Certified correlations of a spin-½ Heisenberg strip with three sites, one square and two pentagons per cell

Each cell n ∈ ℤ has spins aₙ, bₙ and cₙ of length ½ (ħ = 1), and

H = Σₙ [aₙ·bₙ + aₙ·aₙ₊₁ + bₙ·cₙ + bₙ·cₙ₊₁ + cₙ·bₙ₊₁].

Bound the mean of O = aₙ·bₙ, averaged over n, in every ground state, and then other correlations.

Bounds, including those on probabilities, are rounded outwards (lower ones down, upper ones up). Widths and probabilities come from the printed bounds.

The spectrum of O runs from −0.75 to 0.25. A matrix-product state of bond dimension χ = 48 has energy at most U = −1.6479 per cell. A ground state of H is a trial state for H + tΣₙO, so if that operator's energy is at least L(t), then t⟨O⟩ ≥ L(t) − U.

For t = 2, that operator is the sum of the translates of

K = 1.5 a₁·b₁ + 1.5 a₂·b₂ + a₁·a₂ + 0.5 b₁·c₁ + 0.5 b₂·c₂ + b₁·c₂ + c₁·b₂.

The sectors of K begin at −2.7311 for total spin 0, −2.653 for 1, −0.651 for 2 and 1.75 for 3. The lowest is a root of 256λ⁴ + 1024λ³ + 480λ² − 1056λ + 153. So ⟨O⟩ ≥ (−2.732 + 1.6479)/2 ≥ −0.543.

For t = −2, take

K = −0.35 a₂·b₂ − 0.65 a₃·b₃ + 0.55 a₂·a₃ + 0.45 a₃·a₄ + 0.85 b₂·c₂ + 0.15 b₃·c₃ + b₂·c₃ + 0.9 c₁·b₂ + 0.1 c₂·b₃.

The lowest sectors of K begin at −1.834 for total spin 0, −1.838 for 1 and −1.639 for 2. So ⟨O⟩ ≤ (−1.838 + 1.6479)/(−2) ≤ 0.096.

Averaged over translations, any state's density matrix on the consecutive sites a₁, b₁, c₁, a₂, b₂, c₂, a₃, b₃, c₃, a₄, b₄ (written a₁…b₄) has equal marginals on its first and last eight spins. Minimizing the energy over all such matrices, at round values of t picked with hindsight from the optimization below, gives:

t | L(t) | ⟨O⟩
−5 | −2.166 | ≤ 0.104
−2 | −1.742 | ≤ 0.048
−1 | −1.706 | ≤ 0.059
0.2 | −1.7599 | ≥ −0.560
0.5 | −1.801 | ≥ −0.307
1 | −1.960 | ≥ −0.313

With t optimized for each side, and shown rounded, the interval closes as follows. Each row rests on separate certificates, which are not printed. Widths are fractions of the operator's spectral range.

best cluster tried of each length, by L(0) | L(0) | best t (lower, upper) | ⟨O⟩ | width | time
a₁…c₂ | −2.397 | 2.296, −8.02 | −0.522 to 0.207 | 73% | 0.07 s
b₁…b₃ | −2.023 | 1.32, −4.0398 | −0.702 to 0.141 | 84% | 0.1 s
c₁…a₄ | −1.807 | 1.0787, −1.87 | −0.356 to 0.073 | 43% | 0.1 s
b₁…a₄ | −1.781 | 1.04, −2.0 | −0.347 to 0.064 | 41% | 0.2 s
c₁…c₄ | −1.745 | 0.74, −1.607 | −0.305 to 0.044 | 35% | 0.6 s
a₁…b₄ | −1.743 | 0.677, −1.606 | −0.291 to 0.044 | 34% | 2 s

Without any U, a₁…b₄ allows −0.75 to 0.25; with U = −1.071 (χ = 1), −0.717 to 0.216; with U = −1.338 (χ = 2), −0.570 to 0.163; with U = −1.506 (χ = 4), −0.448 to 0.111; with U = −1.615 (χ = 8), −0.336 to 0.063.

The same method bounds other means. The last two columns, from the density matrix that gives L(0) and from the trial state, are uncertified.

operator | spectral range | proved on a₁…b₄ | width | at L(0) | trial state
aₙ·bₙ | 1 | −0.291 to 0.044 | 34% | −0.077 | −0.104
aₙ·aₙ₊₁ | 1 | −0.501 to −0.317 | 18% | −0.486 | −0.426
bₙ·cₙ | 1 | −0.618 to −0.069 | 55% | −0.377 | −0.435
bₙ·cₙ₊₁ | 1 | −0.613 to −0.189 | 42% | −0.401 | −0.341
cₙ·aₙ₊₁ | 1 | −0.124 to 0.161 | 29% | 0.021 | 0.014
aₙ·cₙ | 1 | −0.194 to 0.123 | 32% | −0.025 | 0.018
bₙ·aₙ₊₁ | 1 | −0.086 to 0.160 | 25% | 0.054 | 0.037
bₙ·bₙ₊₁ | 1 | 0.030 to 0.25 | 22% | 0.201 | 0.191
cₙ·cₙ₊₁ | 1 | 0.025 to 0.25 | 23% | 0.214 | 0.210

These averages over n have consequences. The spins aₙ and aₙ₊₁ are entangled for at least some n, as −0.317 < −0.25, the limit for separable states, and form a singlet with mean probability 56.7 to 75.1%. The signs of ⟨aₙ·bₙ⟩, ⟨cₙ·aₙ₊₁⟩, ⟨aₙ·cₙ⟩ and ⟨bₙ·aₙ₊₁⟩ stay open.